Effective mass along ∇y from the ground state's density, in a rectangular lattice with plane group p2mm

In the infinite continuum, H = −∇² + (∇²√ρ)/√ρ has ground state √ρ, where

ρ = 1 − 0.5 C₁ − 0.4 C₂
C₁ = cos y
C₂ = cos x cos y

The coordinates are the phases of the reciprocal basis vectors, in which ∇² = ∂x² + 2∂y². For small k along ∇y the lowest band is φ|k|². Bound φ = m/m*, which is also a mean-field condensate's superfluid fraction at this density.

Bounds are rounded outwards (lower ones down, upper ones up). Percentages come from the printed numbers.

For periodic u, the state √ρ exp(iκ(y + u)) has energy κ²J, where J = ⟨ρ|∇(y + u)|²⟩ is a mean over the cell. The best u is exact to order κ², so φ = min J/2. Term by term, 0.1 ≤ ρ ≤ 1.9, so φ ≥ 0.1. By Cauchy–Schwarz, any conserved current also gives a lower bound. A uniform one gives φ ≥ 1/⟨1/ρ⟩ ≥ 0.73, and straight streamlines (Leggett) the mean of each line's harmonic mean, φ ≥ 0.79. At fixed y, ρ averages to 1 − 0.5 cos y, so the best u(y) gives the harmonic mean of that, φ ≤ 0.87.

Any u has a residual r = ∇·ρ∇(y + u), and correcting it would lower J by exactly ⟨r (−∇·ρ∇)⁻¹ r⟩. Replacing ρ there by its extremes puts the minimum between J − R/0.1 and J − R/1.9, where R = ⟨r (−∇²)⁻¹ r⟩. These five waves are needed, with −∇²f = tf:

wave | t | mean square
f₁ = sin y | 2 | 1/2
f₂ = cos x sin y | 3 | 1/4
f₃ = sin 2y | 8 | 1/2
f₄ = cos x sin 2y | 9 | 1/4
f₅ = cos 2x sin 2y | 12 | 1/4

∇y·∇C₁ = −2 f₁ and ∇y·∇C₂ = −2 f₂. So u = 0 has r = f₁ + 0.8 f₂ and R = 1²×(1/2)/2 + 0.8²×(1/4)/3 ≈ 0.3033, giving −0.52 ≤ φ ≤ 0.93, which gains nothing from below. Next vary u in f₁ and f₂.

−∇·(C₁∇f₁) = 2 f₃
−∇·(C₂∇f₁) = 2 f₄
−∇·(C₁∇f₂) = (5/2) f₄
−∇·(C₂∇f₂) = f₃ + (3/2) f₅

With coefficients c₁ and c₂, J = 2 − c₁ − 0.4 c₂ + c₁² + 0.75 c₂². Near its minimum, u = 0.5 f₁ + 0.27 f₂ has J ≈ 1.697 and
r = −0.01 f₂ + 0.608 f₃ + 0.7375 f₄ + 0.162 f₅.
Then R ≈ 0.038768 (59.60% from f₃, 38.97% from f₄, 1.410% from f₅ and the rest from f₂), so 0.65 ≤ φ ≤ 0.84. The best u has the symmetry of ∇y·∇ρ, and all such waves up to a cutoff give:

symmetrized waves in u | J/2 ≤ | φ ≥ | φ ≤ | width/(1 − φ) | time
2 with t ≤ 3 | 0.85 | 0.65 | 0.84 | 104% | 1 ms
5 with t ≤ 9 | 0.827 | 0.782 | 0.825 | 24% | 8 ms
11 with t ≤ 19 | 0.821 | 0.807 | 0.821 | 7.7% | 4 ms
25 with t ≤ 48 | 0.8189 | 0.8150 | 0.8187 | 2.0% | 1 ms
57 with t ≤ 102 | 0.81812 | 0.81794 | 0.81812 | 0.099% | 28 ms
126 with t ≤ 228 | 0.8180818 | 0.8180743 | 0.8180814 | 0.0039% | 17 ms
278 with t ≤ 512 | 0.81808014 | 0.81808008 | 0.81808014 | 3.3×10⁻⁵% | 28 ms

So 1.22237413 ≤ m*/m ≤ 1.22237423. Second order in ρ − 1 gives 1 − 0.3033/2, which is provably too high, by about 17% of 1 − φ. Along ∇x, φ lies in [0.984, 0.985], so that direction is lighter.

Changing the modulation gives:

ρ | second order | certified φ
1 − 0.25 C₁ − 0.2 C₂ | 0.962 | [0.960, 0.961]
1 − 0.4 C₂ | 0.973 | [0.972, 0.973]
1 − 0.5 C₁ | 0.875 | [0.866, 0.867]